Delsarte–Yudin bounds for 78 pure states on ℂP² with the Coulomb repulsion 1/r

N = 78 pure states of a system with 3 levels act as classical particles. Unit vectors x and y have the distance r = √(1 − |⟨x,y⟩|²). The energy E sums 1/r over all 3003 pairs, and E₀ is its minimum.

Bounds are rounded outwards (lower ones down, upper ones up). Gaps come from the printed bounds, and shares of the gap are rounded so that they add up.

With t = |⟨x,y⟩|², a pair has f(t) = 1/(1 − t)^(1/2). The zonal polynomials of ℂP² are P₁ = (3t − 1)/2, P₂ = (10t² − 8t + 1)/3, P₃ = (35t³ − 45t² + 15t − 1)/4, P₄ = (126t⁴ − 224t³ + 126t² − 24t + 1)/5, P₅ = (462t⁵ − 1050t⁴ + 840t³ − 280t² + 35t − 1)/6, P₆ = (1716t⁶ − 4752t⁵ + 4950t⁴ − 2400t³ + 540t² − 48t + 1)/7, … By the addition theorem, each structure factor S_k = 1 + (1/39) Σ_pairs P_k(t) is a sum of squares. For h = Σ c_k P_k,
E = 3042 c₀ − 39 h(1) + Σ_pairs (f − h) + 39 Σ_(k≥1) c_k S_k,
so E₀ ≥ 3042 c₀ − 39 h(1) if h ≤ f and c₁, c₂, … ≥ 0.

Where should h touch f? The uniform moments are ⟨t^j⟩ = 1/3, 1/6, 1/10, 1/15, 1/21, 1/28, … If S₁ to S_m vanished, a particle's 77 partners would have Σ t^j = 78⟨t^j⟩ − 1 = 25, 12, 34/5, 21/5, 19/7, 25/14, … up to j = m. Rule m, the Gauss or Radau quadrature for these sums, puts w partners at each root t of a polynomial. As f's derivatives are nonnegative, its Hermite interpolant there is an h ≤ f. Each has c_k ≥ 0, and proves E₀ ≥ 39 Σ w f. The last column is the rule's own 1 + Σ w P_(m+1)(t), which no real configuration can make negative. All entries are calculated from the unrounded t and w.
m | polynomial | t (w) | f(t) | lower bound | S_(m+1)
1 | 77t − 25 | 0.325 (77) | 1.217 | 3654 | −13
2 | t(25t − 12) | 0 (24.92), 12/25 (52.08) | 1.000, 1.387 | 3788.5 | −9.1
3 | 115t² − 86t + 10 | 0.144 (46.75), 0.604 (30.25) | 1.081, 1.589 | 3845.0 | −4.0
4 | t(50t² − 45t + 8) | 0 (11.38), 0.244 (43.8), 0.656 (21.82) | 1.000, 1.150, 1.705 | 3859.55 | −1.7
5 | 245t³ − 255t² + 65t − 3 | 0.059 (22.38), 0.307 (35.86), 0.674 (18.77) | 1.031, 1.202, 1.752 | 3862.47 | 2.0
At m = 6, the rule has a root outside (0, 1). Rule 5 has S₇ = 3.8, S₈ = −1.8, S₉ = 0.75, S₁₀ = 1.8, S₁₁ = 0.75.

For an explicit h of degree 5, round the nodes to 0.06, 0.06, 0.31, 0.31, 0.67, 0.67 (doubled where h is tangent). Calculated unrounded and shown to 5 decimals, f's divided differences are
order 0: 1.03142, 1.03142, 1.20386, 1.20386, 1.74078, 1.74078
order 1: 0.54863, 0.68975, 0.87236, 1.49144, 2.63754
order 2: 0.56448, 0.73045, 1.71966, 3.18361
order 3: 0.66386, 1.62166, 4.06654
order 4: 1.57016, 4.008
order 5: 3.99646
h = 1.03142 + 0.54863(t − 0.06) + 0.56448(t − 0.06)² + 0.66386(t − 0.06)²(t − 0.31) + 1.57016(t − 0.06)²(t − 0.31)² + 3.99646(t − 0.06)²(t − 0.31)²(t − 0.67)
= 0.99941 + 0.5246t + 0.03121t² + 2.17917t³ − 4.06485t⁴ + 3.99646t⁵
= 1.31671 + 0.95077 P₁ + 0.70934 P₂ + 0.43815 P₃ + 0.19913 P₄ + 0.0519 P₅.
Here f − h = (t − 0.06)²(t − 0.31)²(t − 0.67)² f⁽⁶⁾(ξ)/720 ≥ 0, h(1) = 3.666 and E₀ ≥ 3862.4.

Rule 5 violates S₈ ≥ 0. Linear programs go further, with h ≤ f proved in interval arithmetic.
degree | k > 5 held at S_k ≈ 0 | nearest shells t (w) with w ≥ 0.01, uncertified | lower bound | next S_k ≤ −0.002 (k ≤ 20) | seconds
8 | 8 | 0.095 (21.25), 0.323 (32.7), 0.676 (18.37) | 3862.66 | S₉ = −1.0 | 0.05
9 | 8, 9 | 0.165 (18.44), 0.344 (27.1), 0.678 (18.01) | 3862.79 | – | 0.07

The best of 1000 numerical descents has, numerically, 6 kinds of site (24 + 24 + 12 + 6 + 6 + 6), with t from 0.0002 to 0.741. Its verified energy gives 3862.79 ≤ E₀ ≤ 3863.91. Random positions average 4004.0, so the correlation energy (the amount that the upper bound saves) is 140.1. Relative to the correlation energy, the gap is 150% at degree 1, 54% at 2, 13% at 3, 3.1% at 4, 1.0% at 5, 0.89% at 8 and 0.80% at 9.

Of the remaining gap of 1.12, Σ (f − h) supplies 63.7% (all shares are uncertified, and from unrounded values). Here the trial's pairs are assigned to the relaxed optimum's nearest shell in t:
r | partners, relaxed | partners, trial | share of gap
0.567 | 18.0 | 19.31 | 55.4%
0.810 | 27.1 | 23.31 | 6.3%
0.914 | 18.4 | 21 | 0.9%
0.984 | 13.4 | 13.38 | 1.1%
The S_k supply 36.3%. Forbidding P_k at degree 9 adds the last column to the relative gap. A 0 means zero within the solvers' tolerance.
k | c_k | relaxed S_k | trial S_k | share of gap | loss
1 | 0.953 | 0 | 0 | 0% | 491%
2 | 0.714 | 0 | 0.00025 | 0.6% | 126%
3 | 0.444 | 0 | 0.0016 | 2.4% | 46%
4 | 0.205 | 0 | 0.0045 | 3.2% | 11%
5 | 0.0545 | 0 | 0.062 | 12.0% | 1.9%
6 | 0 | 2.5 | 2.9 | 0% | 0
7 | 0 | 2.4 | 1.2 | 0% | 0
8 | 0.00671 | 0 | 0.44 | 10.3% | 0.23%
9 | 0.00419 | 0 | 0.53 | 7.8% | 0.092%

No slack term can exceed the gap, so a ground state has every r ≥ 0.23 (by interval bounds on the last f − h; the trial's least is 0.509) and S₁ ≤ 1.12/(39c₁) ≤ 0.031.